SU(2) electrons at fillings 1/2, 9/10 and 5/3 of the n = 1 Landau level, in a square quantum well

Electrons with two degenerate flavours on the infinite plane are confined to the n = 1 Landau level, with ν particles per flux quantum. Lengths are in magnetic lengths ℓ, and energies in e²/ℓ. The heights z and z′ are averaged over the lowest subband of a well of width 3, with density ∝ sin²(πz/3). The pair potential is v(r) = ⟨1/√(r² + (z − z′)²)⟩, with transform v̂(k) = (2π/k)⟨exp(−k|z − z′|)⟩. The level's form factor is F = 1 − (1/2)x, with x = k². We bound ε, the least interaction energy per particle less the uniform mean field, over all flavour states, in this projected model.

Bounds are rounded outwards: lower ones and their terms down, and upper ones (the trial states' energies) up. Gaps and percentages come from the printed numbers.

The guiding centres Rⱼ have a structure factor s = ⟨|Σⱼ exp(ik·Rⱼ)|²⟩/N ≥ 0, averaged over angles and without the mean density's peak. Write x = k² and [f] = ∫s f exp(−x/2) dx. A particle has on average aₘ = 2ν − 2(−1)ᵐ + [Lₘ] ≥ 0 partners of relative angular momentum m, with Laguerre's Lₘ(x). Swapping a pair's flavours gives −(−1)ᵐ, so the SU(2) generators' structure factor, also nonnegative, has moments [Lₘ]′ = 3 − (3/2)aₘ for even m and −3 + (1/2)aₘ for odd m. Pairs of holes can't be negative in number either, so aₘ ≥ 12 − 12/ν for odd m and 4 − 4/ν for even m. With U = (1 − (1/2)x)² v̂/(4π), ε = ε₀ + [U]/2, where ε₀ = −½∫U exp(−x/2) dx = −0.31328, rounded down. Since s ≥ 0, any W ≤ U has [W] ≤ [U], and any Y ≥ 0 has [Y] ≥ 0. A certificate is a W whose moment the constraints bound from below. Interval arithmetic proves each inequality for all x > 0.

ν = 1/2.
W = 0.0316L₀ − 0.00005L₁ + 0.03015L₂ + 0.00565L₃ = 0.06735 − 0.0772x + 0.0471x²/2 − 0.00565x³/6 ≤ U
Y = 0.0002L₀ − 0.0001L₁ + 0.0001L₂ − 0.0001L₃ = 0.0001 + 0.0002x − 0.0002x²/2 + 0.0001x³/6 ≥ 0

x | 0.5 | 1 | 2.1 | 4 | 7 | 10 | 15
U | 0.2688 | 0.0736 | 0.0004 | 0.0994 | 0.3835 | 0.7135 | 1.298
W | 0.0345 | 0.0128 | 0.0004 | 0.0751 | 0.3579 | 0.7087 | 1.030
Y | 0.0002 | 0.0002 | 0.0002 | 0.0004 | 0.0023 | 0.0088 | 0.0369

So [W] − [Y]′ = 0.1108 − 0.1347ν + 0.0319a₀ + 0.0303a₂ + 0.0057a₃, and ε ≥ −0.31328 + 0.02172 = −0.29156.

ν = 9/10.
W = 0.01564L₀ + 0.01578L₂ + 0.00019L₅ = 0.03161 − 0.03251x + 0.01768x²/2 − 0.0019x³/6 + 0.00095x⁴/24 − 0.00019x⁵/120 ≤ U

x | 0.5 | 1 | 1.4 | 2 | 4 | 7.5 | 10 | 16.7
U | 0.2688 | 0.0736 | 0.0207 | 0 | 0.0994 | 0.4366 | 0.7135 | 1.501
W | 0.0175 | 0.0077 | 0.0027 | −7×10⁻⁷ | 0.0313 | 0.2391 | 0.5113 | 1.501

So [W] = 0.06246 − 0.06322ν + 0.01564a₀ + 0.01578a₂ + 0.00019a₅, and ε ≥ −0.31328 + 0.00278 = −0.31050.

ν = 5/3.
W = 0.03345L₀ + 0.0318L₂ + 0.007L₃ = 0.07225 − 0.0846x + 0.0528x²/2 − 0.007x³/6 ≤ U
Y = 0.0001L₀ ≥ 0

x | 0.5 | 1 | 2.2 | 4 | 8.7 | 15
U | 0.2688 | 0.0736 | 0.0016 | 0.0994 | 0.5674 | 1.298
W | 0.0364 | 0.0129 | 0.0015 | 0.0816 | 0.5662 | 0.8058
Y | 0.0001 | 0.0001 | 0.0001 | 0.0001 | 0.0001 | 0.0001

So [W] − [Y]′ ≥ 0.01360 + 0.0336(a₀ − 8/5) + 0.0318(a₂ − 8/5) + 0.007(a₃ − 24/5), and ε ≥ −0.31328 + 0.00680 = −0.30648.

Upper bounds come from Hartree–Fock states with full flavours and one partly filled. Uniform occupation f of a flavour gives its particles fε₀.

State | ν = 1/2 | ν = 9/10 | ν = 5/3
uniform occupation | −0.1566 | −0.2819 | −0.2715
stripes | −0.2595 (period 5.1) | −0.2970 (period 7) | −0.2981 (period 5.1)
triangular Wigner crystal | −0.2579 | −0.3007 (of holes) | −0.3005 (of holes)
triangular crystal of 2-particle bubbles | −0.2637 | −0.2910 (of holes) | −0.2998 (of holes)
triangular crystal of 3-particle bubbles | −0.2599 | – | −0.2949 (of holes)

Optimized lower bounds follow, first from the pair constraints up to a given m, and last with one group of them left out.

Constraints | ν = 1/2 | ν = 9/10 | ν = 5/3 | Time
s ≥ 0 alone | −0.3133 | −0.3133 | −0.3133 | –
m ≤ 1 | −0.3133 | −0.3133 | −0.3133 | 0.04 s
m ≤ 3 | −0.2907 | −0.3119 | −0.3065 | 0.05 s
m ≤ 5 | −0.2907 | −0.3105 | −0.3063 | 0.07 s
m ≤ 7 | −0.2907 | −0.3105 | −0.3063 | 0.08 s
m ≤ 11 | −0.2907 | −0.3105 | −0.3063 | 0.1 s
m ≤ 15 | −0.2906 | −0.3105 | −0.3063 | 0.2 s
m ≤ 19 | −0.2906 | −0.3105 | −0.3063 | 0.2 s
m ≤ 19 without aₘ ≥ 0 | −0.3133 | −0.3133 | −0.3063 | –
m ≤ 19 without the flavour channel | −0.2906 | −0.3105 | −0.3063 | –
m ≤ 19 without hole pairs | – | – | −0.3133 | –

With gaps relative to the best trial energy:
At ν = 1/2, −0.2906 ≤ ε ≤ −0.2637 (10%); at maximal polarization, the pair constraints of the one partly filled flavour give ε ≥ −0.2902.
At ν = 9/10, −0.3105 ≤ ε ≤ −0.3007 (3.3%); at maximal polarization, the pair constraints of the one partly filled flavour give ε ≥ −0.3013.
At ν = 5/3, −0.3063 ≤ ε ≤ −0.3005 (1.9%); at maximal polarization, the pair constraints of the one partly filled flavour give ε ≥ −0.3062.

The first amplitudes at the relaxations' optima are uncertified, and 0 means under 0.0005.

m | 0 | 1 | 2 | 3 | 4 | 5 | 6 | 7
pseudopotential Vₘ | 0.493 | 0.383 | 0.362 | 0.294 | 0.254 | 0.226 | 0.206 | 0.191
ν = 1/2: aₘ with pair constraints | 0 | 1.38 | 0 | 0 | 0.24 | 5.49 | 0 | 1.06
in the best trial state | 0 | 1.45 | 0 | 1.64 | 0 | 2.28 | 0 | 2.47
ν = 9/10: aₘ with pair constraints | 0 | 3.55 | 0 | 2.24 | 3.17 | 0 | 1.31 | 5.66
in the best trial state | 0 | 3.56 | 0 | 3.56 | 0 | 3.56 | 0 | 3.56
ν = 5/3: aₘ with pair constraints | 1.60 | 4.84 | 1.60 | 4.80 | 1.60 | 5.49 | 2.17 | 4.80